9 repelling beads joined by 10 springs

Classical beads a to i move in a plane. Each of the springs ab, ad, bc, cd, ce, ef, fg, fi, gh, hi has the energy r²/2, and each of the 36 pairs of beads adds −ln r, r being their distance. Springs can cross. Enclose the lowest energy E₀.

Bounds are rounded outwards (lower ones down, upper ones up), the best c down, and energies in other dimensions up. Unless stated otherwise, gaps come from the printed bounds.

For any w > 0, −ln r ≥ m(w) − wr²/2 with m = (1 + ln w)/2, and equality at w = 1/r². Giving each pair a weight w leaves Σ m(w) plus a quadratic form in the positions, with the matrix Ω = L − L(w), where L is the springs' graph Laplacian and L(w) that of the weights. So Ω ⪰ 0 proves E₀ ≥ Σ m(w).

Equal weights. The degrees are 2, 2, 3, 2, 2, 3, 2, 2, 2, and det(λ − L) = λ(λ − 2)²(λ − 3)(λ² − 6λ + 6)(λ³ − 7λ² + 12λ − 2). Its lowest nonzero root, 0.1864, must cover the eigenvalue 9w of L(w), so w = 0.02071 (rounded down) and E₀ ≥ −51.79.

Paths. There are 10, 9, 6, 6, 4, 1 pairs at graph distances D = 1, 2, 3, 4, 5, 6. Try w = c/D². By Cauchy–Schwarz a pair's r² is at most D times the sum of r² along a shortest path, so it loads each spring there by c/D, shared equally among such paths. The loads, divided by c, are
ce ef: 1 + 3/2 + 5/3 + 6/4 + 4/5 + 1/6 = 6.6333
bc cd fg fi: 1 + 2/2 + (3/2)/3 + (5/2)/4 + 2/5 + (1/2)/6 = 3.6083
ab ad gh hi: 1 + 1/2 + (1/2)/3 + (1/2)/4 + 1/5 + (1/2)/6 = 2.075
Loads up to 1 keep Ω ⪰ 0, so c ≈ 0.1508. The unrounded c gives m ≈ −0.4461, −1.1392, −1.5447, −1.8323, −2.0555, −2.2378 and E₀ ≥ −45.44. Testing Ω directly allows c = 0.2033, for −40.06.

Free weights. E is convex in the Gram matrix of the beads, so its minimum in 8 dimensions is easy to find, and its unrounded distances give the best w, here rounded down.
pairs | D | r | w | m | r in 2D
ab ad gh hi | 1 | 1.317 | 0.576 | 0.2242 | 1.32
bc cd fg fi | 1 | 1.798 | 0.309 | −0.0872 | 1.80
ce ef | 1 | 2.840 | 0.123 | −0.5478 | 2.84
ac fh | 2 | 2.769 | 0.13 | −0.5201 | 2.77
bd gi | 2 | 1.405 | 0.506 | 0.1594 | 1.40
be de eg ei | 2 | 4.550 | 0.0483 | −1.0152 | 4.55
cf | 2 | 5.681 | 0.0309 | −1.2385 | 5.68
ae eh | 3 | 5.609 | 0.0317 | −1.2257 | 5.61
bf cg ci df | 3 | 7.369 | 0.0184 | −1.4977 | 7.37
af ch | 4 | 8.450 | 0.014 | −1.6343 | 8.45
bg bi dg di | 4 | 9.045 | 0.0122 | −1.7032 | 8.99–9.10
ag ai bh dh | 5 | 10.129 | 0.00974 | −1.8158 | 10.13
ah | 6 | 11.218 | 0.00794 | −1.9179 | 11.22
Ω has the diagonal 0.645, 0.508, 2.047, 0.508, 1.497, 2.047, 0.508, 0.645, 0.508, and exact elimination finds only the positive pivots 0.645, 0.229, 0.423, 0.004, 0.294, 0.281, 0.01, 0.004. So E₀ ≥ −34.273. Weights of 14 digits (<0.01 s) give −34.24339, and with the best of 150 descents in 2D,
−34.24339 ≤ E₀ ≤ −34.24324.

Relative to the spring energy, which the virial theorem fixes at 18, the gap is 97% with equal weights, 62% with paths, 32% with the best c and 0.00083% with free weights. The relaxed optimum spans 3 dimensions (numerically), with Σx² = 160, 0.987, 0.987 along its principal axes. The trial has Σx² = 160, 1.97. Of the gap, from unrounded values, under 0.1% is the quadratic form Ω, and the tangents lose over 99.9%, led by the row of bg (over 99.9%). The best energies found in 1D (−33.0798) and in 3D (−34.2433) obey the same bound.